The 3sσ level of NaHe¹²⁺ at R = 0.8 bohr

An electron in ℝ³ has H = −½Δ − 11/r_A − 2/r_B in atomic units, with A and B fixed 0.8 apart. In ξ = (r_A+r_B)/0.8 and η = (r_B−r_A)/0.8, 3sσ has axial angular momentum m = 0, 2 nodes in ξ and no node in η. We enclose the 3sσ eigenvalue E.

Bounds are rounded outwards (lower ones down, upper ones up). Gaps and percentages come from the printed numbers, unless stated otherwise.

At R = 0 the level is the 3s state of charge 13, at −169/18. At large R, 3sσ becomes A's n = 3 parabolic state with n₁ = 2, n₂ = 0, at −121/18.

With E = −(25/8)p², 2r_Ar_B(H−E) splits into
X = −∂(ξ²−1)∂ + p²(ξ²−1) − 10.4ξ on ξ > 1 and Y = −∂(1−η²)∂ + p²(1−η²) − 7.2η on |η| < 1.
Let α be X's third eigenvalue, and β Y's lowest. Both grow with p, and they cancel at the p of 3sσ. So any p and λ with α ≥ λ ≥ −β prove E ≥ −(25/8)p², and the reverse inequalities prove the reverse.

For a lower bound take p = 1.61 and λ = 3.2, and put ν = 10.4/2p = 520/161 and x = 3.22(ξ−1). Expand in Laguerre functions, f = e^(−x/2) Σ cₖLₖ(x). X is the diagonal 6.44(k+1/2) − ν(ν−1) − 10.4, plus D†D with D = x d/dx + x/2 − 359/161. D†D is a sum of squares that link neighbouring k. Dropping the squares that reach k ≥ 4 can only lower X − 3.2. It leaves a diagonal tail ≥ 8.17 and this form, exact in the proof and rounded here:
−17.58c₀² − 11.14c₁² − 4.702c₂² + 1.738c₃² + (2.230c₀ + c₁)² + (1.230c₁ + 2c₂)² + (0.2298c₂ + 3c₃)².
Gaussian elimination, here and below on the exact form, gives the pivots −12.6 (c₀), −8.24 (c₁), 0.0856 (c₂), 5.18 (c₃). Each negative one counts an eigenvalue under λ, and with 2 negative pivots, α ≥ 3.2.

On series Σ (2l+1)uₗPₗ(η) of Legendre polynomials, Y + 3.2 has the form Σ [(2l+1)(l²+l−4)uₗ² + 7.2(l+1)(uₗ−uₗ₊₁)² + 2.5921(l+1)(l+2)(uₗ−uₗ₊₂)²/(2l+3)]. Dropping the squares that reach l ≥ 4 leaves a tail ≥ 16 and this symmetric 4×4 band matrix:
l | diagonal | to l+1 | to l+2 | pivot
0 | 4.928 | −7.2 | −1.728 | 4.93
1 | 18.71 | −14.4 | −3.111 | 8.19
2 | 47.73 | −21.6 | – | 12.2
3 | 80.71 | – | – | 14.9
With no negative pivot, β ≥ −3.2 and E ≥ −(25/8)(1.61)² ≥ −8.11.

For an upper bound keep every square, but set the coefficients with k ≥ 4 or l ≥ 4 to zero, which can only raise α and β. At p = 1.59, λ = 2.9 and ν = 520/159, X − 2.9 gives
−17.55c₀² − 11.19c₁² − 4.825c₂² + 1.535c₃² + (2.270c₀ + c₁)² + (1.270c₁ + 2c₂)² + (0.2704c₂ + 3c₃)² + (−0.7296c₃)²,
with pivots −12.4 (c₀), −8.16 (c₁), 0.0394 (c₂), −5.62 (c₃), so α < 2.9. Y + 2.9 gives Σ [(2l+1)(l²+l−4.3)uₗ² + 7.2(l+1)(uₗ−uₗ₊₁)² + 2.5281(l+1)(l+2)(uₗ−uₗ₊₂)²/(2l+3)], which is about −5.5 at (u₀, u₁, u₂, u₃) = (11, 7, 3, 1). So β < −2.9 and E < −7.90.

Keeping N Laguerre and L Legendre terms, and tuning p, gives these bounds on E. The spreads are the distances between the two bounds on α, and on β, at the true p.
N | L | α spread | β spread | lower | upper | gap/(−E) | time
0 | 0 | – | – | −14.1 | none | – | 5 ms
4 | 2 | 0.003 | 4 | −9.66 | −7.40 | 28% | 6 ms
4 | 4 | 0.003 | 0.2 | −8.05 | −7.94 | 1.4% | 6 ms
4 | 6 | 0.003 | 0.0007 | −7.9540 | −7.9522 | 0.023% | 7 ms
5 | 8 | 0.0002 | 5×10⁻⁷ | −7.95314 | −7.95303 | 0.0014% | 6 ms
6 | 8 | 2×10⁻⁵ | 5×10⁻⁷ | −7.953095 | −7.953083 | 0.00015% | 7 ms
8 | 8 | 4×10⁻⁷ | 5×10⁻⁷ | −7.95308938 | −7.95308893 | 5.7×10⁻⁶% | 6 ms
The first row, with no squares, solves 10p + 5.2/p − 27.04/p² = 17.6. With long cuts but one whole group of squares omitted, the bound is −10.5 without D†D (32% too low), −9.38 without 7.2(1−η) (18% too low) and −8.50 without p²(1−η²) (6.9% too low).

Uncertified, the eigenfunctions of X and Y for 3sσ have ⟨ξ⟩ = 2.274, ⟨ξ²⟩ = 6.628, ⟨η⟩ = 0.777 and ⟨η²⟩ = 0.650. So ⟨1/r_A⟩ = (5/2)(2.274 + 0.777)/(6.628 − 0.650) = 1.28, ⟨1/r_B⟩ = (5/2)(2.274 − 0.777)/(6.628 − 0.650) = 0.626. Their unrounded values give ⟨−½Δ⟩ = 7.33 and, by the virial theorem, dE/dR = 0.77.

Stretching NaHe¹²⁺ in 3sσ, cuts that reach a gap of 0.01% before rounding give:
R | p | N | L | E
0.4 | 0.82 | 5 | 5 | [−8.3804, −8.3797]
0.8 | 1.6 | 5 | 6 | [−7.9535, −7.9530]
1.2 | 2.4 | 5 | 7 | [−7.7078, −7.7074]
2 | 3.9 | 4 | 9 | [−7.4288, −7.4284]
3 | 5.7 | 4 | 10 | [−7.2446, −7.2443]
6 | 11 | 4 | 13 | [−7.0154, −7.0151]